One electron on the bare nuclei of C₂H₆BNO₂ (SMILES OB(O)C1CN1)

The 12 nuclei of C₂H₆BNO₂ are fixed by this idealized Z-matrix, in bohr and degrees:
O1
B2 O1 2.75
O3 B2 2.75 O1 120
C4 B2 3 O1 120 O3 180
C5 C4 2.75 B2 116 O1 110
N6 C5 2.8 C4 60 B2 100
H7 O1 1.85 B2 105 O3 −90
H8 O3 1.85 B2 105 O1 90
H9 C4 2.1 B2 122 O1 −45
H10 C5 2.1 C4 118 N6 −100
H11 C5 2.1 C4 116 N6 105
H12 N6 2 C4 108 C5 −100
One nonrelativistic electron in ℝ³ has H = −½Δ − Σ Zᵢ/rᵢ in atomic units. We enclose the deepest levels of this ion, C₂H₆BNO₂⁴⁵⁺.

Bounds are rounded outwards (lower ones down, upper ones up). Percentages come from the printed numbers.

Near a nucleus Z, the other 11 attract by Φ + U₁ + U₂ + …, where the multipole Uₗ has the angular mean square (Mₗrˡ)²/(2l+1), so M₁ is the field. Its 1s level should be near e = −Z²/2 − Φ. Distances are shown rounded, but all sums use them unrounded.
O1: Φ = 5/2.75 + 8/4.76 + 6/4.98 + 6/6.85 + 7/7.31 + 1/1.85 + 1/5.48 + 1/5.74 + 1/6.98 + 1/8.36 + 1/8.75 ≈ 7.810, so e ≈ −39.810. The fields, 0.66 from B2, 0.35 from O3, 0.29 from H7, 0.24 from C4 and 7 more, combine to M₁ = 1.43; M₂ = 0.308 and M₃ = 0.154.
B2: Φ = 2×8/2.75 + 6/3 + 6/4.88 + 7/4.75 + 2×1/3.69 + 1/4.48 + 1/5.12 + 1/6.70 + 1/6.37 ≈ 11.790, so e ≈ −24.290. The fields, 1.1 from O1, 1.1 from O3, 0.67 from C4, 0.31 from N6 and 7 more, combine to M₁ = 0.270; M₂ = 0.560 and M₃ = 0.292.
O3: Φ = 8/4.76 + 5/2.75 + 6/4.98 + 6/6.24 + 7/5.35 + 1/5.48 + 1/1.85 + 1/6.71 + 1/5.93 + 1/8.29 + 1/7.16 ≈ 8.273, so e ≈ −40.273. The fields, 0.66 from B2, 0.35 from O1, 0.29 from H8, 0.24 from N6 and 7 more, combine to M₁ = 1.44; M₂ = 0.274 and M₃ = 0.151.
C4: Φ = 2×8/4.98 + 5/3 + 6/2.75 + 7/2.78 + 2×1/5.68 + 1/2.1 + 1/4.17 + 1/4.13 + 1/3.89 ≈ 11.150, so e ≈ −29.150. The fields, 0.91 from N6, 0.79 from C5, 0.56 from B2, 0.32 from O1 and 7 more, combine to M₁ = 1.24; M₂ = 0.376 and M₃ = 0.221.
C5: Φ = 8/6.85 + 5/4.88 + 8/6.24 + 6/2.75 + 7/2.8 + 1/8.001 + 1/7.39 + 1/4.16 + 2×1/2.1 + 1/3.90 ≈ 9.867, so e ≈ −27.867. The fields, 0.89 from N6, 0.79 from C4, 0.23 from H10, 0.23 from H11 and 7 more, combine to M₁ = 1.75; M₂ = 0.374 and M₃ = 0.197.
N6: Φ = 8/7.31 + 5/4.75 + 8/5.35 + 6/2.78 + 6/2.8 + 1/8.001 + 1/5.91 + 1/4.11 + 1/4.07 + 1/4.15 + 1/2 ≈ 9.473, so e ≈ −33.973. The fields, 0.78 from C4, 0.77 from C5, 0.28 from O3, 0.25 from H12 and 7 more, combine to M₁ = 1.72; M₂ = 0.336 and M₃ = 0.154.

Cutting space into disjoint balls and their exterior, with Neumann conditions, lowers every level. For a nucleus alone in a ball of radius d, the slopes of hydrogen's regular s and p solutions at Zd give floors, in units of Z²: O (d = 1.1) has its first two levels above −0.501×64 and −0.151×64; N (d = 0.8) has its first two levels above −0.503×49 and −0.181×49; C (d = 0.9) has its first two levels above −0.504×36 and −0.183×36; B (d = 0.8) has its first two levels above −0.53×25 and −0.205×25; H (d = 0.5) has no level under −3.056. In C4's ball the others attract by at most Σ Z/(distance − 0.9) ≈ 2×8/4.08 + 5/2.1 + 6/1.85 + 7/1.88 + 2×1/4.78 + 1/1.2 + 1/3.27 + 1/3.23 + 1/2.99, which rounds up to 15.5. The exterior's potential is harmonic, so it is lowest on some ball's surface. For each ball, here are that attraction, the floors under its first two levels, and the floor under the potential on its surface.
ball | others | first | second | surface
O1 | 11.2 | −43.3 | −20.9 | −18.5
B2 | 15.8 | −29.1 | −21.0 | −22.1
O3 | 11.9 | −44.0 | −21.6 | −19.2
C4 | 15.5 | −33.7 | −22.1 | −22.2
C5 | 13.7 | −31.9 | −20.3 | −20.4
N6 | 12.4 | −37.1 | −21.3 | −21.2
H8 (the worst H) | 13.2 | −16.3 | – | −15.2
So at most 6 levels lie under ρ = −22.2, set by C4's surface, and the ground energy is at least −44, against −1058 for the united atom.

With that count, Temple's lower bound lies about σ²/(−22.2 − e) under the energy of a trial function with variance σ². A plain 1s has σ² ≈ M₁²/Z² + 9M₂²/2Z⁴ + 45M₃²/Z⁶. The factor 1 + Σ Uₗ(1/(lZ²) + r/((l+1)Z)), over l ≤ L, cancels those multipoles and gains about 9M₁²/4Z⁴ + 15M₂²/2Z⁶ + 525M₃²/8Z⁸.
O1: σ² ≈ 1.43²/64 + 0.308²/910 + 0.154²/5825 ≈ 0.032, and with every remainder bounded it is at most 0.033, costing 0.033/17.6 = 0.0019. Polarizing gains 0.0011 + 2.7×10⁻⁶ + 9.3×10⁻⁸, and leaves σ² ≤ 0.00016, 1.6×10⁻⁵, 1.1×10⁻⁵ for L = 1, 2, 3.
B2: σ² ≈ 0.270²/25 + 0.560²/139 + 0.292²/347 ≈ 0.0054, and with every remainder bounded it is at most 0.0057, costing 0.0057/2.09 = 0.0027. Polarizing gains 0.00026 + 0.00015 + 1.4×10⁻⁵, and leaves σ² ≤ 0.0028, 0.00035, 4.8×10⁻⁵ for L = 1, 2, 3.
O3: σ² ≈ 1.44²/64 + 0.274²/910 + 0.151²/5825 ≈ 0.032, and with every remainder bounded it is at most 0.033, costing 0.033/18.1 = 0.0018. Polarizing gains 0.0011 + 2.1×10⁻⁶ + 8.9×10⁻⁸, and leaves σ² ≤ 0.00013, 1.6×10⁻⁵, 1.1×10⁻⁵ for L = 1, 2, 3.
C4: σ² ≈ 1.24²/36 + 0.376²/288 + 0.221²/1037 ≈ 0.043, and with every remainder bounded it is at most 0.044, costing 0.044/6.95 = 0.0063. Polarizing gains 0.0027 + 2.3×10⁻⁵ + 1.9×10⁻⁶, and leaves σ² ≤ 0.00068, 0.00013, 6.8×10⁻⁵ for L = 1, 2, 3.
C5: σ² ≈ 1.75²/36 + 0.374²/288 + 0.197²/1037 ≈ 0.086, and with every remainder bounded it is at most 0.086, costing 0.086/5.67 = 0.015. Polarizing gains 0.0053 + 2.2×10⁻⁵ + 1.5×10⁻⁶, and leaves σ² ≤ 0.0013, 0.00030, 0.00026 for L = 1, 2, 3.
N6: σ² ≈ 1.72²/49 + 0.336²/534 + 0.154²/2614 ≈ 0.061, and with every remainder bounded it is at most 0.062, costing 0.062/11.8 = 0.0053. Polarizing gains 0.0028 + 7.2×10⁻⁶ + 2.7×10⁻⁷, and leaves σ² ≤ 0.00043, 7.4×10⁻⁵, 6.3×10⁻⁵ for L = 1, 2, 3.

Lehmann's method treats the 6 functions together: if (H−λ)(H−ρ) is negative on the span of m of them, m levels lie between λ and ρ. Terms between sites are bounded by Cauchy–Schwarz. This and Ritz's upper bounds take 0.9 s of interval arithmetic. The table has each level's enclosure without polarization, its widths before rounding as L grows, and the best enclosure.
level | near | L=0 | widths at L=1, 2, 3 | best | width/Φ
1 | O3 | [−40.2750, −40.2731] | 7×10⁻⁶, 8×10⁻⁷, 5×10⁻⁷ | [−40.2743130, −40.2743124] | 7×10⁻⁶%
2 | O1 | [−39.8122, −39.8102] | 9×10⁻⁶, 8×10⁻⁷, 5×10⁻⁷ | [−39.8114313, −39.8114307] | 8×10⁻⁶%
3 | N6 | [−33.9778, −33.9725] | 4×10⁻⁵, 6×10⁻⁶, 5×10⁻⁶ | [−33.975366, −33.975361] | 5×10⁻⁵%
4 | C4 | [−29.1563, −29.1499] | 0.0001, 2×10⁻⁵, 9×10⁻⁶ | [−29.152677, −29.152667] | 9×10⁻⁵%
5 | C5 | [−27.883, −27.866] | 0.0002, 5×10⁻⁵, 4×10⁻⁵ | [−27.87232, −27.87227] | 0.0005%
6 | B2 | [−24.2924, −24.2896] | 0.001, 0.0002, 3×10⁻⁵ | [−24.29011, −24.29007] | 0.0003%

The O levels spread over at least 0.462, from O3 up to O1. The C levels spread over at least 1.28, from C4 up to C5. To more digits C5's e is in [−27.8669177, −27.8669176], so level 5 lies between 0.00535 and 0.00541 below it. The balls' −44 was 9.3% too low.